Two-sided bounds on the ionization energies of HSiCl

HSiCl lies in the yz plane, with z pointing from Si to Cl and H on the +y side. It has Si–H = 1.54 Å, Si–Cl = 2.11 Å and ∠HSiCl = 96°. Ĥ is the Coulomb Hamiltonian of 12 electrons (20 more are frozen) in 9 orbitals: 9a′² 10a′² 11a′² 3a″² 12a′² 13a′² of Hartree–Fock (RHF) in cc-pVDZ, and the 3 virtual combinations closest to the STO-3G space. Its rounded integrals define a finite-basis problem, not the continuum one. Energies are in eV, with totals counted from E(RHF) = −749.011 Eh. The Fock levels are 9a′ −29.69 (91% on Cl), 10a′ −18.31 (53% on Si), 11a′ −14.03 (57% on Cl), 3a″ −12.88 (95% on Cl), 12a′ −12.75 (82% on Cl), 13a′ −9.53 (67% on Si), 4a″ 2.90 (95% on Si), 14a′ 7.68 (76% on Si) and 15a′ 11.52 (59% on Si). Percentages are uncertified weights of orbitals on atoms and, below, of vectors in excitations i → a of the RHF determinant (only the largest are listed).

ψ is the lowest of 1316 ¹A′ states (in Cs). Bound the vertical ionization energies I₁ ≤ I₂ ≤ …, counted within each symmetry, to ²A′ and ²A″ states of HSiCl⁺ in the same orbitals, with trial spaces of up to n + 1 holes and n particles (1h, 2h1p, …) and sharp floors under higher levels. Bounds are rounded outwards. Widths are taken from the printed bounds; other table entries, intermediate steps and diagnostics use unrounded values.

As exceptions, the intervals for I + ε and comparisons between bounds come from the printed numbers. In the tables, the Ritz value θ₁ is an upper bound, and so is rounded up.

A converged Temple bound fixes ψ's energy at −1.0902. Counted from there, Ritz values θ_j are upper bounds on I_j. Let W be the Gram matrix of their residuals, with W₁₁ = σ₁². Let β_m be level m + 1, rounded down after an untimed diagonalization and proved by a Cholesky factorization, so that I_(m+1) ≥ β_m. If θ_m < β_m, the eigenvalues of the m×m matrix θ_j δ_jk − W_jk/√((β_m − θ_j)(β_m − θ_k)) are lower bounds on I₁ to I_m (Lehmann; Temple for m = 1).

²A′ has 3080 states, beginning with 92% 13a′ hole, 89% 12a′ hole, 85% 11a′ hole and 76% 3a″ 13a′ → 4a″, and β₁ = 11.94, β₂ = 13.15 and β₃ = 14.94. The bare 13a′ hole has θ = 9.530 + 1.090, and 37% of its variance is from 2h1p terms; its largest part is 6.6% 10a′ 13a′ → 15a′. At 3h2p, θ₁ = 9.113, θ₂ = 12.025, W₁₁ = 2.330, W₂₂ = 3.776 and |W₁₂| = 0.4623. Temple gives I₁ ≥ 9.113 − 2.330/(11.94 − 9.113) ≈ 8.28. For m = 2 the diagonal is 9.113 − 2.330/4.037 = 8.54 and 12.025 − 3.776/1.125 = 8.67, and the coupling 0.4623/√(4.037×1.125) = 0.217, so I₁ ≥ 8.37 and I₂ ≥ 8.82.
space | size | ms | θ₁ | σ₁ | I₁ ≥ (m = 1) | I₁ ≥ (m = 2) | I₁ ≥ (m = 3) | I₂ without β₁ | I₃ without β₂
1h | 5 | 28 | 10.63 | 6.17 | −18.20 | – | – | ≤ 13.85 | ≤ 15.13
2h1p | 67 | 37 | 9.92 | 5.16 | −3.24 | −83.43 | −15.84 | [1.68, 12.89] | [4.64, 14.10]
3h2p | 422 | 52 | 9.12 | 1.53 | 8.28 | 8.37 | 8.70 | [10.62, 12.03] | [11.33, 13.24]
4h3p | 1322 | 410 | 9.08 | 0.827 | 8.83 | 8.90 | 8.95 | [11.63, 11.97] | [12.69, 13.17]
5h4p | 2411 | 2300 | 9.0650 | 0.130 | 9.0590 | 9.0607 | 9.0620 | [11.929, 11.946] | [13.134, 13.151]
6h5p | 2965 | 4600 | 9.0648 | 0.0344 | 9.0643 | 9.0644 | 9.0645 | [11.9436, 11.9447] | [13.1497, 13.1505]
At 5h4p, m = 3 is 2.0 times as tight as Temple.

²A″ has 2968 states, beginning with 89% 3a″ hole, 81% 13a′² → 4a″, 77% 12a′ 13a′ → 4a″ and 86% 11a′ 13a′ → 4a″, and β₁ = 12.79, β₂ = 14.93 and β₃ = 16.10. The bare 3a″ hole has θ = 12.875 + 1.090, and 35% of its variance is from 2h1p terms; its largest part is 7.8% 11a′ 3a″ → 14a′. At 3h2p, Temple gives I₁ ≥ 12.184 − 1.900²/(12.79 − 12.184) ≈ 6.22.
space | size | ms | θ₁ | σ₁ | I₁ ≥ (m = 1) | I₁ ≥ (m = 2) | I₁ ≥ (m = 3)
1h | 1 | 8 | 13.97 | 6.75 | – | – | –
2h1p | 47 | 25 | 13.04 | 5.01 | – | −19.50 | –
3h2p | 382 | 36 | 12.19 | 1.90 | 6.22 | 4.28 | −4.10
4h3p | 1282 | 290 | 12.13 | 0.972 | 10.70 | 11.78 | 11.88
5h4p | 2335 | 2400 | 12.105 | 0.226 | 12.029 | 12.086 | 12.091
6h5p | 2873 | 4700 | 12.1040 | 0.0503 | 12.1003 | 12.1031 | 12.1033
At 4h3p, m = 3 is 5.7 times as tight as Temple. At 3h2p, m = 3 is 2.7 times looser than Temple.

The best bounds, including those from β, compare with Koopmans' theorem (ε is the Fock level, as rounded) as follows, for the distinct tabulated levels enclosed to within 2 eV:
state | largest part | I | width/I | Koopmans' −ε | I + ε
1 ²A′ | 92% 13a′ hole | [9.0645, 9.0648] | 0.0033% | 9.53 | [−0.4655, −0.4652]
2 ²A′ | 89% 12a′ hole | [11.9436, 11.9447] | 0.0092% | 12.75 | [−0.8064, −0.8053]
1 ²A″ | 89% 3a″ hole | [12.1033, 12.1040] | 0.0058% | 12.88 | [−0.7767, −0.7760]
3 ²A′ | 85% 11a′ hole | [13.15, 13.1505] | 0.0038% | 14.03 | [−0.8800, −0.8795]